# A lower bound for every wave function made of electron pairs in fixed orbitals: 6 electrons in 5 orbitals of fluoroacetylene

Fluoroacetylene (C₂HF, SMILES C#CF, with its heavy atoms numbered from the left). Bond lengths in Å: C1–C2 1.19; C1–H 1.05. We keep 6 electrons in 5 localized RHF/6-31G* orbitals, and freeze the other 16. Filled in the mean field: 1 = p(F), 2 = σ(C1–H), 3 = π(C1–C2). Empty: 4 = σ*(C1–H), 5 = π*(C1–C2).

H = Σ h_pq E_pq + ½ Σ (pq|rs) (E_pq E_rs − δ_qr E_ps), where E_pq = a†_p↑ a_q↑ + a†_p↓ a_q↓. It is defined by these rounded integrals, in millihartree, with h_pq = h_qp and (pq|rs) = (qp|rs) = (rs|pq). Any others are zero.
h11 = −2504, h22 = −2559, h33 = −2230, h44 = −1543, h55 = −1924, h13 = −63, h15 = −9, h24 = −214, h35 = −60
(11|11) = 885, (11|22) = 173, (11|33) = 278, (11|44) = 168, (11|55) = 327, (22|22) = 710, (22|33) = 383, (22|44) = 668, (22|55) = 405, (33|33) = 496, (33|44) = 370, (33|55) = 491, (44|44) = 690, (44|55) = 389, (55|55) = 515
(12|12) = 1, (13|13) = 5, (15|15) = 30, (23|23) = 20, (24|24) = 158, (25|25) = 34, (34|34) = 13, (35|35) = 135, (45|45) = 22
(11|13) = 14, (11|15) = 114, (11|24) = 22, (11|35) = −78, (22|13) = −20, (22|15) = −33, (22|24) = 19, (22|35) = 121, (33|13) = −4, (33|15) = −32, (33|24) = 82, (33|35) = −3, (44|13) = −20, (44|15) = −31, (44|24) = −20, (44|35) = 116, (55|15) = −28, (55|24) = 89, (55|35) = −12
(12|23) = −3, (12|25) = −5, (12|34) = −2, (12|45) = −3, (13|24) = −6, (13|35) = −22, (14|23) = −2, (14|25) = −3, (14|34) = −2, (14|45) = −3, (15|24) = −9, (15|35) = −7, (23|25) = 24, (23|34) = 14, (23|45) = 18, (24|35) = 35, (25|34) = 17, (25|45) = 24, (34|45) = 16

Proved bounds are rounded outwards, the gaps between them come from the printed numbers, and a number after “at most” is rounded up. Means, estimates and other approximate numbers below are rounded one at a time, so a list of them can miss its exact total in the last digit, and one that shows as zero may just be small.

Let E be the lowest energy of 6 electrons among states in which each of these orbitals is either empty or doubly occupied (seniority zero). They include perfect pairing, the antisymmetrized geminal power and pair coupled cluster in these orbitals, so a lower bound on E limits the expectation value of H in any of those wave functions.

## Pairs as hard-core bosons

Let b_p = a_p↓ a_p↑ and N_p = b_p†b_p, which is 0 or 1. The b of different orbitals commute, and b_p b_p† = 1 − N_p. On these states
H = Σ_p (2 h_pp + (pp|pp)) N_p + Σ_{p<q} (4 (pp|qq) − 2 K_pq) N_p N_q + Σ_{p<q} K_pq (b_p†b_q + b_q†b_p),
with K_pq = (pq|pq). Count departures from the mean-field state Φ by x_i = 1 − N_i for its filled orbitals and x_a = N_a for its empty ones. Then the first two sums are
D = −9211 + 2331 x1 + 2226 x2 + 1370 x3 + 2086 x4 + 1161 x5 + 690 x1x2 + 1102 x1x3 − 672 x1x4 − 1248 x1x5 + 1492 x2x3 − 2356 x2x4 − 1552 x2x5 − 1454 x3x4 − 1694 x3x5 + 1512 x4x5

## A trial state

Moving a pair from i to a raises D by some Δ. If that were the only excitation, it would have the amplitude −t, with t = K/(Δ/2 + √(Δ²/4 + K²)), and would lower the energy by K t. These are the main ones.

| i → a | K | Δ | t | K t |
| --- | --- | --- | --- | --- |
| 1 → 5 | 30 | 2244 | 0.013 | 0.4 |
| 2 → 4 | 158 | 1956 | 0.0803 | 12.7 |
| 2 → 5 | 34 | 1835 | 0.019 | 0.6 |
| 3 → 4 | 13 | 2002 | 0.006 | 0.1 |
| 3 → 5 | 135 | 837 | 0.157 | 21.2 |

Tuning the amplitudes numerically for the lowest energy gives
ψ = exp(−0.01 b5†b1 − 0.08 b4†b2 − 0.02 b5†b2 − 0.16 b5†b3) Φ.
Summing exactly over its 7 configurations gives ⟨x⟩ ≈ (0.000, 0.007, 0.025, 0.006, 0.025). D has the mean −9176.7 and the hops −68.9, both rounded up, so E ≤ −9245.6.

## A nearly linear bound on D

The squares will need a positive multiple of each x, so first get rid of most of D's products. They are large, but they are nearly those of the square of the total charge. With y_i = −x_i and y_a = x_a, the sum Σ y is zero, so we may subtract (Σ λ_p y_p)(Σ y). That takes λ_p + λ_q from the coefficient of each y_p y_q, and λ_p from that of x_p, as x² = x. If every y_p y_q had the same coefficient, taking each λ to be half of it would remove them all. In general we tune the λ numerically for the best final bound, together with the bounds on the products that remain. That tuning allows the square of any combination of the b, or of the b†, and not only the simpler squares in the next section. Tuning the λ, with general squares and nothing rounded, reaches a lower bound of about −9245.8 (computed, not proved). With
λ = (35, 675, 817, 637, 877),
D = −9211 + 2296 x1 + 1551 x2 + 553 x3 + 1449 x4 + 284 x5 − 20 x1x2 + 250 x1x3 − 336 x1x5 − 1044 x2x4 − 2 x4x5
Drop the positive products. Bound each negative one by its own x, using x_p (1 − x_q) ≥ 0:
−20 x1x2 ≥ −20 x1, −336 x1x5 ≥ −336 x1, −1044 x2x4 ≥ −1044 x4, −2 x4x5 ≥ −2 x4
That leaves
D ≥ −9211 + 1940 x1 + 1551 x2 + 553 x3 + 403 x4 + 284 x5

## Squares that vanish to first order

To first order in its amplitudes, a state like ψ is annihilated by B_i = b_i† + Σ_a t_ia b_a† and by B_a = b_a + Σ_i t_ia b_i. Subtract Σ z_p B_p†B_p from H. That removes the hop between i and a exactly if t_ia = K_ia/(z_i + z_a). The squares of the B also contain z_p x_p + r_p (1 − x_p), where r_p = Σ_q z_q t_pq², which we round up, and the r are what lowers the bound. A hop c between two filled or two empty orbitals becomes a square when |c| (x_p + x_q) is added, so that is taken from the x too. The z should be as large as all this allows. Subtracting μ Σ y trades the filled orbitals' coefficients against the empty ones'. The numerically tuned value μ = −133 leaves room for
z = (1801, 1402, 408, 526, 409)
B1 = b1† + (30/2210) b5†
B2 = b2† + (158/1928) b4† + (34/1811) b5†
B3 = b3† + (13/934) b4† + (135/817) b5†
B4 = b4 + (158/1928) b2 + (13/934) b3
B5 = b5 + (30/2210) b1 + (34/1811) b2 + (135/817) b3

The squares' cross terms also change the hops between two filled or two empty orbitals, to c = K_pq − Σ_s z_s t_ps t_qs. The table below adds up their unrounded sizes for each orbital, and rounds up. The c are about
0.9 for 1–2, 4.1 for 1–3, 18.1 for 2–3, 18.9 for 4–5

| orbital | coefficient of x, with μ | z | r | sizes of its leftover hops | what is left |
| --- | --- | --- | --- | --- | --- |
| 1 | 1807 | 1801 | 0.08 | 5 | 1.08 |
| 2 | 1418 | 1402 | 3.68 | 19.1 | 0.58 |
| 3 | 420 | 408 | 11.27 | 22.3 | 0.97 |
| 4 | 536 | 526 | 9.5 | 19 | 0.5 |
| 5 | 417 | 409 | 11.97 | 19 | 0.97 |

No leftover is negative. Hence E ≥ −9211 − 0.08 − 3.68 − 11.27 − 9.5 − 11.97 = −9247.5.

The lower bound is at most 1.9 below the upper bound. Evaluating each nonnegative part in ψ shows where that slack lies.

| part | slack |
| --- | --- |
| the squares for the filled orbitals | 0.1 |
| the squares for the empty orbitals | 0.1 |
| the squares for the leftover hops | 1.5 |
| the products that were dropped or bounded | 0.0 |
| the leftover terms in x, and rounding | 0.1 |
| rounding of the total and of the rows above | 0.1 |

## Putting the other hops to work

A hop K between two filled or two empty orbitals was paid for by the plain square of b_p + b_q or its adjoint, which doesn't vanish on ψ. Use the square of B_p + B_q instead. It pays for part of the main hops as well, and should win back up to about K Σ_s (t_ps + t_qs)².

| hop | K | estimated gain |
| --- | --- | --- |
| 1–2 | 1 | 0.0 |
| 1–3 | 5 | 0.2 |
| 2–3 | 20 | 0.9 |
| 4–5 | 22 | 0.9 |

Do this for 1–3, 2–3 and 4–5, and skip any hop whose estimate is under 5% of the largest. So subtract Σ Z_pq B_p†B_q, where the matrix Z has z on its diagonal and these K off it, and is positive definite. The amplitudes must now solve Σ_j Z_ij t_ja + Σ_b t_ib Z_ba = K_ia, and r_p = Σ t_pq Z_qs t_sp. With μ = −134, take
z = (1804, 1417, 426, 543, 426)
B1 = b1† − 0.0001 b4† + 0.0131 b5†
B2 = b2† + 0.0804 b4† + 0.0158 b5†
B3 = b3† + 0.0082 b4† + 0.1578 b5†
B4 = b4 − 0.0001 b1 + 0.0804 b2 + 0.0082 b3
B5 = b5 + 0.0131 b1 + 0.0158 b2 + 0.1578 b3

The squares' cross terms also change the hops between two filled or two empty orbitals, to c = K_pq − Z_pq − Σ t_ps Z_su t_uq. The table below adds up their unrounded sizes for each orbital, and rounds up. The c are about
0.9 for 1–2, −0.9 for 1–3, −1.7 for 2–3, −2.6 for 4–5

| orbital | coefficient of x, with μ | z | r | sizes of its leftover hops | what is left |
| --- | --- | --- | --- | --- | --- |
| 1 | 1806 | 1804 | 0.08 | 1.8 | 0.28 |
| 2 | 1417 | 1417 | 3.68 | 2.6 | 1.08 |
| 3 | 419 | 426 | 10.71 | 2.6 | 1.11 |
| 4 | 537 | 543 | 9.22 | 2.7 | 0.52 |
| 5 | 418 | 426 | 11.4 | 2.7 | 0.7 |

No leftover is negative. Rounding the amplitudes leaves hops between filled and empty orbitals whose sizes add up to at most 0.27. Hence E ≥ −9211 − 0.08 − 3.68 − 10.71 − 9.22 − 11.4 − 0.27 = −9246.36.

The lower bound is at most 0.8 below the upper bound. Evaluating each nonnegative part in ψ shows where that slack lies.

| part | slack |
| --- | --- |
| the squares for the filled orbitals | 0.1 |
| the squares for the empty orbitals | 0.1 |
| the squares for the leftover hops | 0.1 |
| the products that were dropped or bounded | 0.0 |
| the leftover terms in x, and rounding | 0.4 |
| rounding of the total and of the rows above | 0.1 |

## Testing a natural-orbital functional

Piris's functional PNOF7 prescribes the means of x_p x_q and b_p†b_q directly, without a wave function. Pair the orbitals as 2–4 and 3–5, and let φ_p = √(⟨x_p⟩(1 − ⟨x_p⟩)). The two orbitals of a pair are excited together, with ⟨b_i†b_a⟩ = −φ_i. Orbitals of different pairs are excited independently, and yet have ⟨b_p†b_q⟩ = −φ_p φ_q. With ⟨x⟩ = 0.008 and 0.027 for the pairs, which is near its minimum, and 0 for any other orbital, its energy is about −9247.2. That is below the bound, so no paired state has these means, and some part of the proof must be negative for them.

| part | value for PNOF7 |
| --- | --- |
| the squares for the filled orbitals | −0.7 |
| the squares for the empty orbitals | −0.9 |
| the squares for the leftover hops | 0.3 |
| the products that were dropped or bounded | 0.0 |
| the leftover terms in x, and rounding | 0.4 |
| rounding of the total and of the rows above | 0.1 |

## Is the true ground state paired?

Now allow any state, and let E′ be the lowest energy of all. Diagonalizing numerically gives E′ ≈ −9248.84. That is below the lower bound on E, which suggests that the answer is no, but isn't a proof.

H is small enough to diagonalize numerically, so we use the ground state and its energy to choose a short trial state, allowing up to six configurations and 20 determinants in all. For an upper bound, mix these configurations, where |↑2↓02⟩ means a†_1↑ a†_2↑ a†_2↓ a†_3↓ a†_5↑ a†_5↓ acting on the vacuum, and so on:
φ1 = |22200⟩
φ2 = |22002⟩
φ3 = |20220⟩
φ4 = |2↑↓↑↓⟩ − |2↑↓↓↑⟩ − |2↓↑↑↓⟩ + |2↓↑↓↑⟩
φ5 = |↑2↓02⟩ − |↓2↑02⟩
φ6 = |20022⟩
The determinant |22200⟩ has the energy −2·2504 − 2·2559 − 2·2230 + 885 + 710 + 496 + 4·173 + 4·278 + 4·383 − 2·1 − 2·5 − 2·20 = −9211. By the Slater–Condon rules, the lower triangle of ⟨φi|H + 9211|φj⟩ is
φ1: 0
φ2: 135, 837
φ3: 158, 0, 1956
φ4: −104, 2, 2, 5064
φ5: 14, −158, 0, −6, 2266
φ6: 0, 158, 135, −104, 0, 2791
Take ψ′ = 50 φ1 − 8 φ2 − 4 φ3 + φ4 − φ5 + φ6. Then ⟨ψ′|H + 9211|ψ′⟩ = −94395 and ⟨ψ′|ψ′⟩ = 2587, so E′ ≤ −9211 − 94395/2587 ≤ −9247.4.

That is below the bound on E, so every paired wave function in these orbitals misses the true energy by at least 1.

## Result

So, rounding outwards, −9246.4 ≤ E ≤ −9245.6 is proved for this Hamiltonian. The window is 0.8 millihartree wide, against the 34.6 by which the upper bound lies below the mean-field determinant. Diagonalizing in floating point gives E ≈ −9245.8, which isn't part of the proof.

# The same method for 6 electrons in 5 orbitals of fluoroacetylene with its C1–H bond stretched to 1.45 Å

Fluoroacetylene (C₂HF, SMILES C#CF, with its heavy atoms numbered from the left), with its C1–H bond stretched from 1.05 to 1.45 Å. Bond lengths in Å: C1–C2 1.19. We keep 6 electrons in 5 localized RHF/6-31G* orbitals, and freeze the other 16. Filled in the mean field: 1 = p(F), 2 = σ(C1–H), 3 = π(C1–C2). Empty: 4 = σ*(C1–H), 5 = π*(C1–C2).

H = Σ h_pq E_pq + ½ Σ (pq|rs) (E_pq E_rs − δ_qr E_ps), where E_pq = a†_p↑ a_q↑ + a†_p↓ a_q↓. It is defined by these rounded integrals, in millihartree, with h_pq = h_qp and (pq|rs) = (qp|rs) = (rs|pq). Any others are zero.
h11 = −2487, h22 = −2226, h33 = −2171, h44 = −1669, h55 = −1854, h13 = −68, h15 = −16, h24 = −258, h35 = −29
(11|11) = 886, (11|22) = 166, (11|33) = 278, (11|44) = 158, (11|55) = 326, (22|22) = 588, (22|33) = 353, (22|44) = 574, (22|55) = 371, (33|33) = 498, (33|44) = 334, (33|55) = 492, (44|44) = 619, (44|55) = 352, (55|55) = 515
(12|12) = 1, (13|13) = 5, (15|15) = 30, (23|23) = 18, (24|24) = 163, (25|25) = 31, (34|34) = 12, (35|35) = 135, (45|45) = 21
(11|13) = 14, (11|15) = 113, (11|24) = 27, (11|35) = −77, (22|13) = −18, (22|15) = −29, (22|24) = 31, (22|35) = 105, (33|13) = −4, (33|15) = −32, (33|24) = 94, (33|35) = −4, (44|13) = −17, (44|15) = −27, (44|24) = −25, (44|35) = 99, (55|15) = −27, (55|24) = 103, (55|35) = −11
(12|23) = −3, (12|25) = −4, (12|34) = −2, (12|45) = −3, (13|24) = −6, (13|35) = −22, (14|23) = −2, (14|25) = −3, (14|34) = −2, (14|45) = −3, (15|24) = −10, (15|35) = −7, (23|25) = 22, (23|34) = 14, (23|45) = 17, (24|35) = 39, (25|34) = 16, (25|45) = 24, (34|45) = 15

Let E be the lowest energy of 6 electrons among states in which each of these orbitals is either empty or doubly occupied (seniority zero).

## Pairs as hard-core bosons

On these states
H = Σ_p (2 h_pp + (pp|pp)) N_p + Σ_{p<q} (4 (pp|qq) − 2 K_pq) N_p N_q + Σ_{p<q} K_pq (b_p†b_q + b_q†b_p),
with K_pq = (pq|pq). Count departures from the mean-field state Φ by x_i = 1 − N_i for its filled orbitals and x_a = N_a for its empty ones. Then the first two sums are
D = −8656 + 2324 x1 + 1826 x2 + 1366 x3 + 1195 x4 + 1171 x5 + 662 x1x2 + 1102 x1x3 − 632 x1x4 − 1244 x1x5 + 1376 x2x3 − 1970 x2x4 − 1422 x2x5 − 1312 x3x4 − 1698 x3x5 + 1366 x4x5

## A trial state

| i → a | K | Δ | t | K t |
| --- | --- | --- | --- | --- |
| 1 → 5 | 30 | 2251 | 0.013 | 0.4 |
| 2 → 4 | 163 | 1051 | 0.1515 | 24.7 |
| 2 → 5 | 31 | 1575 | 0.020 | 0.6 |
| 3 → 4 | 12 | 1249 | 0.010 | 0.1 |
| 3 → 5 | 135 | 839 | 0.157 | 21.2 |

Tuning the amplitudes numerically for the lowest energy gives
ψ = exp(−0.01 b5†b1 − 0.15 b4†b2 − 0.02 b5†b2 − 0.01 b4†b3 − 0.16 b5†b3) Φ.
Summing exactly over its 9 configurations gives ⟨x⟩ ≈ (0.000, 0.022, 0.025, 0.022, 0.025). D has the mean −8610.99 and the hops −91.57, both rounded up, so E ≤ −8702.5.

## A nearly linear bound on D

With y_i = −x_i and y_a = x_a, the sum Σ y is zero, so we may subtract (Σ λ_p y_p)(Σ y). Tuning the λ, with general squares and nothing rounded, reaches a lower bound of about −8702.9 (computed, not proved). With
λ = (142, 554, 822, 490, 876),
D = −8656 + 2182 x1 + 1272 x2 + 544 x3 + 705 x4 + 295 x5 − 34 x1x2 + 138 x1x3 − 226 x1x5 − 926 x2x4 + 8 x2x5
Keep each positive product k_ia x_i x_a whose filled and empty orbitals are joined by a hop, and drop the other positive products. Bound each negative one by its own x, using x_p (1 − x_q) ≥ 0:
−34 x1x2 ≥ −34 x1, −226 x1x5 ≥ −226 x1, −926 x2x4 ≥ −513 x2 − 413 x4
That leaves
D ≥ −8656 + 1922 x1 + 759 x2 + 544 x3 + 292 x4 + 295 x5 + 8 x2x5

## Squares that vanish to first order

Subtract Σ z_p B_p†B_p from H. Subtract the square of b_i†b_a + t_ia too, with the weight k_ia, which uses up a kept product and costs k_ia t_ia². That removes the hop between i and a exactly if t_ia = K_ia/(z_i + z_a + k_ia). The numerically tuned value μ = −123 leaves room for
z = (1793, 630, 412, 413, 412)
B1 = b1† + (30/2205) b5†
B2 = b2† + (163/1043) b4† + (31/1050) b5†
B3 = b3† + (12/825) b4† + (135/824) b5†
B4 = b4 + (163/1043) b2 + (12/825) b3
B5 = b5 + (30/2205) b1 + (31/1050) b2 + (135/824) b3

The squares' cross terms also change the hops between two filled or two empty orbitals, to c = K_pq − Σ_s z_s t_ps t_qs. The table below adds up their unrounded sizes for each orbital, and rounds up. The c are about
0.8 for 1–2, 4.1 for 1–3, 15.1 for 2–3, 17.1 for 4–5

| orbital | coefficient of x, with μ | z | r | sizes of its leftover hops | what is left |
| --- | --- | --- | --- | --- | --- |
| 1 | 1799 | 1793 | 0.08 | 5 | 1.08 |
| 2 | 636 | 630 | 10.45 | 16 | 0.45 |
| 3 | 421 | 412 | 11.15 | 19.2 | 0.95 |
| 4 | 415 | 413 | 15.48 | 17.2 | 0.28 |
| 5 | 418 | 412 | 11.94 | 17.2 | 0.74 |

No leftover is negative. The terms k t² add up to at most 0.01. Hence E ≥ −8656 − 0.08 − 10.45 − 11.15 − 15.48 − 11.94 − 0.01 = −8705.11.

The lower bound is at most 2.7 below the upper bound.

| part | slack |
| --- | --- |
| the squares for the filled orbitals | 0.2 |
| the squares for the empty orbitals | 0.1 |
| the squares for the leftover hops | 1.9 |
| the squares of the b_i†b_a + t | 0.0 |
| the products that were dropped or bounded | 0.2 |
| the leftover terms in x, and rounding | 0.1 |
| rounding of the total and of the rows above | 0.2 |

## Putting the other hops to work

A hop K between two filled or two empty orbitals was paid for by the plain square of b_p + b_q or its adjoint, which doesn't vanish on ψ. Use the square of B_p + B_q instead.

| hop | K | estimated gain |
| --- | --- | --- |
| 1–2 | 1 | 0.0 |
| 1–3 | 5 | 0.2 |
| 2–3 | 18 | 1.2 |
| 4–5 | 21 | 1.4 |

Do this for 1–3, 2–3 and 4–5, and skip any hop whose estimate is under 5% of the largest. So subtract Σ Z_pq B_p†B_q, where the matrix Z has z on its diagonal and these K off it, and is positive definite. The amplitudes must now solve Σ_j Z_ij t_ja + Σ_b t_ib Z_ba + k_ia t_ia = K_ia, and r_p = Σ t_pq Z_qs t_sp. With μ = −124, take
z = (1796, 641, 426, 427, 426)
B1 = b1† − 0.0001 b4† + 0.0131 b5†
B2 = b2† + 0.152 b4† + 0.0232 b5†
B3 = b3† + 0.007 b4† + 0.1577 b5†
B4 = b4 − 0.0001 b1 + 0.152 b2 + 0.007 b3
B5 = b5 + 0.0131 b1 + 0.0232 b2 + 0.1577 b3

The squares' cross terms also change the hops between two filled or two empty orbitals, to c = K_pq − Z_pq − Σ t_ps Z_su t_uq. The table below adds up their unrounded sizes for each orbital, and rounds up. The c are about
0.8 for 1–2, −0.9 for 1–3, −2.5 for 2–3, −3.2 for 4–5

| orbital | coefficient of x, with μ | z | r | sizes of its leftover hops | what is left |
| --- | --- | --- | --- | --- | --- |
| 1 | 1798 | 1796 | 0.08 | 1.8 | 0.28 |
| 2 | 635 | 641 | 10.25 | 3.4 | 0.85 |
| 3 | 420 | 426 | 10.67 | 3.5 | 1.17 |
| 4 | 416 | 427 | 14.87 | 3.2 | 0.67 |
| 5 | 419 | 426 | 11.4 | 3.2 | 1.2 |

No leftover is negative. Rounding the amplitudes leaves hops between filled and empty orbitals whose sizes add up to at most 0.31. The terms k t² add up to at most 0.01. Hence E ≥ −8656 − 0.08 − 10.25 − 10.67 − 14.87 − 11.4 − 0.31 − 0.01 = −8703.59.

The lower bound is at most 1.1 below the upper bound.

| part | slack |
| --- | --- |
| the squares for the filled orbitals | 0.1 |
| the squares for the empty orbitals | 0.0 |
| the squares for the leftover hops | 0.3 |
| the squares of the b_i†b_a + t | 0.0 |
| the products that were dropped or bounded | 0.2 |
| the leftover terms in x, and rounding | 0.4 |
| rounding of the total and of the rows above | 0.1 |

## Testing a natural-orbital functional

Piris's functional PNOF7 prescribes the means of x_p x_q and b_p†b_q directly, without a wave function. Pair the orbitals as 2–4 and 3–5, and let φ_p = √(⟨x_p⟩(1 − ⟨x_p⟩)). With ⟨x⟩ = 0.026 and 0.028 for the pairs, which is near its minimum, and 0 for any other orbital, its energy is about −8705.9. That is below the bound, so no paired state has these means, and some part of the proof must be negative for them.

| part | value for PNOF7 |
| --- | --- |
| the squares for the filled orbitals | −1.6 |
| the squares for the empty orbitals | −1.8 |
| the squares for the leftover hops | 0.7 |
| the squares of the b_i†b_a + t | 0.0 |
| the products that were dropped or bounded | 0.0 |
| the leftover terms in x, and rounding | 0.4 |

## Is the true ground state paired?

Now allow any state, and let E′ be the lowest energy of all. Diagonalizing numerically gives E′ ≈ −8707.35. That is below the lower bound on E, which suggests that the answer is no, but isn't a proof.

H is small enough to diagonalize numerically, so we use the ground state and its energy to choose a short trial state, allowing up to six configurations and 20 determinants in all. For an upper bound, mix these configurations, where |↑2↓02⟩ means a†_1↑ a†_2↑ a†_2↓ a†_3↓ a†_5↑ a†_5↓ acting on the vacuum, and so on:
φ1 = |22200⟩
φ2 = |20220⟩
φ3 = |22002⟩
φ4 = |2↑↓↑↓⟩ − |2↑↓↓↑⟩ − |2↓↑↑↓⟩ + |2↓↑↓↑⟩
φ5 = |20022⟩
φ6 = |↑2↓02⟩ − |↓2↑02⟩
The determinant |22200⟩ has the energy −2·2487 − 2·2226 − 2·2171 + 886 + 588 + 498 + 4·166 + 4·278 + 4·353 − 2·1 − 2·5 − 2·18 = −8656. By the Slater–Condon rules, the lower triangle of ⟨φi|H + 8656|φj⟩ is
φ1: 0
φ2: 163, 1051
φ3: 135, 0, 839
φ4: −110, −10, −10, 3250
φ5: 0, 135, 163, −110, 1898
φ6: 14, 0, −160, −8, 0, 2272
Take ψ′ = 100 φ1 − 15 φ2 − 16 φ3 + 3 φ4 + 3 φ5 − 2 φ6. Then ⟨ψ′|H + 8656|ψ′⟩ = −523983 and ⟨ψ′|ψ′⟩ = 10534, so E′ ≤ −8656 − 523983/10534 ≤ −8705.7.

That is below the bound on E, so every paired wave function in these orbitals misses the true energy by at least 2.1.

## Result

So, rounding outwards, −8703.6 ≤ E ≤ −8702.5 is proved for this Hamiltonian. The window is 1.1 millihartree wide, against the 46.5 by which the upper bound lies below the mean-field determinant. Diagonalizing in floating point gives E ≈ −8702.7, which isn't part of the proof.

# The same method for 6 electrons in 5 orbitals of fluoroacetylene with its C1–H bond stretched to 2.45 Å

Fluoroacetylene (C₂HF, SMILES C#CF, with its heavy atoms numbered from the left), with its C1–H bond stretched from 1.05 to 2.45 Å. Bond lengths in Å: C1–C2 1.19. We keep 6 electrons in 5 localized RHF/6-31G* orbitals, and freeze the other 16. Filled in the mean field: 1 = p(F), 2 = σ(C1–H), 3 = π(C1–C2). Empty: 4 = σ*(C1–H), 5 = π*(C1–C2).

H = Σ h_pq E_pq + ½ Σ (pq|rs) (E_pq E_rs − δ_qr E_ps), where E_pq = a†_p↑ a_q↑ + a†_p↓ a_q↓. It is defined by these rounded integrals, in millihartree, with h_pq = h_qp and (pq|rs) = (qp|rs) = (rs|pq). Any others are zero.
h11 = −2457, h22 = −1826, h33 = −2091, h44 = −1577, h55 = −1763, h13 = −74, h15 = −24, h24 = −341, h35 = 4
(11|11) = 886, (11|22) = 155, (11|33) = 280, (11|44) = 141, (11|55) = 325, (22|22) = 453, (22|33) = 315, (22|44) = 444, (22|55) = 331, (33|33) = 500, (33|44) = 275, (33|55) = 493, (44|44) = 507, (44|55) = 288, (55|55) = 515
(12|12) = 1, (13|13) = 5, (15|15) = 30, (23|23) = 18, (24|24) = 179, (25|25) = 30, (34|34) = 10, (35|35) = 135, (45|45) = 19
(11|13) = 14, (11|15) = 113, (11|24) = 36, (11|35) = −77, (22|13) = −15, (22|15) = −25, (22|24) = 53, (22|35) = 88, (33|13) = −4, (33|15) = −32, (33|24) = 115, (33|35) = −4, (44|13) = −12, (44|15) = −21, (44|24) = −41, (44|35) = 71, (55|13) = −1, (55|15) = −27, (55|24) = 126, (55|35) = −9
(12|23) = −3, (12|25) = −4, (12|34) = −2, (12|45) = −3, (13|24) = −8, (13|35) = −22, (14|23) = −2, (14|25) = −3, (14|34) = −2, (14|45) = −2, (15|24) = −12, (15|35) = −8, (23|25) = 21, (23|34) = 13, (23|45) = 16, (24|35) = 45, (25|34) = 14, (25|45) = 23, (34|45) = 12

Let E be the lowest energy of 6 electrons among states in which each of these orbitals is either empty or doubly occupied (seniority zero).

## Pairs as hard-core bosons

On these states
H = Σ_p (2 h_pp + (pp|pp)) N_p + Σ_{p<q} (4 (pp|qq) − 2 K_pq) N_p N_q + Σ_{p<q} K_pq (b_p†b_q + b_q†b_p),
with K_pq = (pq|pq). Count departures from the mean-field state Φ by x_i = 1 − N_i for its filled orbitals and x_a = N_a for its empty ones. Then the first two sums are
D = −7957 + 2300 x1 + 1357 x2 + 1348 x3 + 415 x4 + 1195 x5 + 618 x1x2 + 1110 x1x3 − 564 x1x4 − 1240 x1x5 + 1224 x2x3 − 1418 x2x4 − 1264 x2x5 − 1080 x3x4 − 1702 x3x5 + 1114 x4x5

## A trial state

| i → a | K | Δ | t | K t |
| --- | --- | --- | --- | --- |
| 1 → 5 | 30 | 2255 | 0.013 | 0.4 |
| 2 → 4 | 179 | 354 | 0.4175 | 74.7 |
| 2 → 5 | 30 | 1288 | 0.023 | 0.7 |
| 3 → 4 | 10 | 683 | 0.0146 | 0.1 |
| 3 → 5 | 135 | 841 | 0.1566 | 21.1 |

Tuning the amplitudes numerically for the lowest energy gives
ψ = exp(−0.01 b5†b1 − 0.42 b4†b2 − 0.01 b5†b2 − 0.16 b5†b3) Φ.
Summing exactly over its 7 configurations gives ⟨x⟩ ≈ (0.000, 0.150, 0.025, 0.150, 0.025). D has the mean −7882.6 and the hops −170.8, both rounded up, so E ≤ −8053.4.

## A nearly linear bound on D

With y_i = −x_i and y_a = x_a, the sum Σ y is zero, so we may subtract (Σ λ_p y_p)(Σ y). Tuning the λ, with general squares and nothing rounded, reaches a lower bound of about −8053.9 (computed, not proved). With
λ = (288, 402, 822, 258, 862),
D = −7957 + 2012 x1 + 955 x2 + 526 x3 + 157 x4 + 333 x5 − 72 x1x2 − 18 x1x4 − 90 x1x5 − 758 x2x4 − 18 x3x5 − 6 x4x5
Drop the positive products. Bound each negative one by its own x, using x_p (1 − x_q) ≥ 0:
−72 x1x2 ≥ −72 x1, −18 x1x4 ≥ −18 x1, −90 x1x5 ≥ −90 x1, −758 x2x4 ≥ −469 x2 − 289 x4, −18 x3x5 ≥ −18 x3, −6 x4x5 ≥ −6 x5
That leaves
D ≥ −7957 + 1832 x1 + 486 x2 + 508 x3 − 132 x4 + 327 x5

## Squares that vanish to first order

Subtract Σ z_p B_p†B_p from H. That removes the hop between i and a exactly if t_ia = K_ia/(z_i + z_a). The numerically tuned value μ = −308 leaves room for
z = (1519, 204, 200, 200, 625)
B1 = b1† + (30/2144) b5†
B2 = b2† + (179/404) b4† + (30/829) b5†
B3 = b3† + (10/400) b4† + (135/825) b5†
B4 = b4 + (179/404) b2 + (10/400) b3
B5 = b5 + (30/2144) b1 + (30/829) b2 + (135/825) b3

The squares' cross terms also change the hops between two filled or two empty orbitals, to c = K_pq − Σ_s z_s t_ps t_qs. The table below adds up their unrounded sizes for each orbital, and rounds up. The c are about
0.7 for 1–2, 3.6 for 1–3, 12.1 for 2–3, 14.9 for 4–5

| orbital | coefficient of x, with μ | z | r | sizes of its leftover hops | what is left |
| --- | --- | --- | --- | --- | --- |
| 1 | 1524 | 1519 | 0.13 | 4.3 | 0.83 |
| 2 | 178 | 204 | 40.09 | 12.8 | 1.29 |
| 3 | 200 | 200 | 16.87 | 15.7 | 1.17 |
| 4 | 176 | 200 | 40.18 | 15 | 1.18 |
| 5 | 635 | 625 | 5.92 | 15 | 0.92 |

No leftover is negative. Hence E ≥ −7957 − 0.13 − 40.09 − 16.87 − 40.18 − 5.92 = −8060.19.

The lower bound is at most 6.8 below the upper bound.

| part | slack |
| --- | --- |
| the squares for the filled orbitals | 0.4 |
| the squares for the empty orbitals | 0.6 |
| the squares for the leftover hops | 5.1 |
| the products that were dropped or bounded | 0.2 |
| the leftover terms in x, and rounding | 0.5 |

## Putting the other hops to work

A hop K between two filled or two empty orbitals was paid for by the plain square of b_p + b_q or its adjoint, which doesn't vanish on ψ. Use the square of B_p + B_q instead.

| hop | K | estimated gain |
| --- | --- | --- |
| 1–2 | 1 | 0.2 |
| 1–3 | 5 | 0.2 |
| 2–3 | 18 | 4.7 |
| 4–5 | 19 | 5.0 |

Do this for 2–3 and 4–5, and skip any hop whose estimate is under 5% of the largest. So subtract Σ Z_pq B_p†B_q, where the matrix Z has z on its diagonal and these K off it, and is positive definite. The amplitudes must now solve Σ_j Z_ij t_ja + Σ_b t_ib Z_ba = K_ia, and r_p = Σ t_pq Z_qs t_sp. With μ = −309, take
z = (1518, 211, 207, 211, 638)
B1 = b1† − 0.0002 b4† + 0.0139 b5†
B2 = b2† + 0.4232 b4† + 0.0225 b5†
B3 = b3† − 0.0015 b4† + 0.1593 b5†
B4 = b4 − 0.0002 b1 + 0.4232 b2 − 0.0015 b3
B5 = b5 + 0.0139 b1 + 0.0225 b2 + 0.1593 b3

The squares' cross terms also change the hops between two filled or two empty orbitals, to c = K_pq − Z_pq − Σ t_ps Z_su t_uq. The table below adds up their unrounded sizes for each orbital, and rounds up. The c are about
0.7 for 1–2, 3.6 for 1–3, −3.4 for 2–3, −3.2 for 4–5

| orbital | coefficient of x, with μ | z | r | sizes of its leftover hops | what is left |
| --- | --- | --- | --- | --- | --- |
| 1 | 1523 | 1518 | 0.13 | 4.3 | 0.83 |
| 2 | 177 | 211 | 38.48 | 4.2 | 0.28 |
| 3 | 199 | 207 | 16.19 | 7.1 | 1.09 |
| 4 | 177 | 211 | 37.77 | 3.2 | 0.57 |
| 5 | 636 | 638 | 5.79 | 3.2 | 0.59 |

No leftover is negative. Rounding the amplitudes leaves hops between filled and empty orbitals whose sizes add up to at most 0.17. Hence E ≥ −7957 − 0.13 − 38.48 − 16.19 − 37.77 − 5.79 − 0.17 = −8055.53.

The lower bound is at most 2.2 below the upper bound.

| part | slack |
| --- | --- |
| the squares for the filled orbitals | 0.1 |
| the squares for the empty orbitals | 0.1 |
| the squares for the leftover hops | 1.3 |
| the products that were dropped or bounded | 0.2 |
| the leftover terms in x, and rounding | 0.4 |
| rounding of the total and of the rows above | 0.1 |

## Testing a natural-orbital functional

Piris's functional PNOF7 prescribes the means of x_p x_q and b_p†b_q directly, without a wave function. Pair the orbitals as 2–4 and 3–5, and let φ_p = √(⟨x_p⟩(1 − ⟨x_p⟩)). With ⟨x⟩ = 0.162 and 0.034 for the pairs, which is near its minimum, and 0 for any other orbital, its energy is about −8062.2. That is below the bound, so no paired state has these means, and some part of the proof must be negative for them.

| part | value for PNOF7 |
| --- | --- |
| the squares for the filled orbitals | −4.2 |
| the squares for the empty orbitals | −5.4 |
| the squares for the leftover hops | 2.4 |
| the products that were dropped or bounded | 0.2 |
| the leftover terms in x, and rounding | 0.4 |
| rounding of the total and of the rows above | −0.1 |

## Is the true ground state paired?

Now allow any state, and let E′ be the lowest energy of all. Diagonalizing numerically gives E′ ≈ −8067.29. That is below the lower bound on E, which suggests that the answer is no, but isn't a proof.

H is small enough to diagonalize numerically, so we use the ground state and its energy to choose a short trial state, allowing up to six configurations and 20 determinants in all. For an upper bound, mix these configurations, where |2↑2↓0⟩ means a†_1↑ a†_1↓ a†_2↑ a†_3↑ a†_3↓ a†_4↓ acting on the vacuum, and so on:
φ1 = |22200⟩
φ2 = |20220⟩
φ3 = |22002⟩
φ4 = |2↑2↓0⟩ − |2↓2↑0⟩
φ5 = |20022⟩
φ6 = |2↑↓↑↓⟩ − |2↑↓↓↑⟩ − |2↓↑↑↓⟩ + |2↓↑↓↑⟩
The determinant |22200⟩ has the energy −2·2457 − 2·1826 − 2·2091 + 886 + 453 + 500 + 4·155 + 4·280 + 4·315 − 2·1 − 2·5 − 2·18 = −7957. By the Slater–Condon rules, the lower triangle of ⟨φi|H + 7957|φj⟩ is
φ1: 0
φ2: 179, 354
φ3: 135, 0, 841
φ4: 2, −186, 0, 640
φ5: 0, 135, 179, 0, 1189
φ6: −118, −26, −26, 50, −118, 1776
Take ψ′ = 20 φ1 − 9 φ2 − 3 φ3 − 2 φ4 + φ5 + φ6. Then ⟨ψ′|H + 7957|ψ′⟩ = −53764 and ⟨ψ′|ψ′⟩ = 503, so E′ ≤ −7957 − 53764/503 ≤ −8063.8.

That is below the bound on E, so every paired wave function in these orbitals misses the true energy by at least 8.2.

## Result

So, rounding outwards, −8055.6 ≤ E ≤ −8053.4 is proved for this Hamiltonian. The window is 2.2 millihartree wide, against the 96.4 by which the upper bound lies below the mean-field determinant. Diagonalizing in floating point gives E ≈ −8053.5, which isn't part of the proof.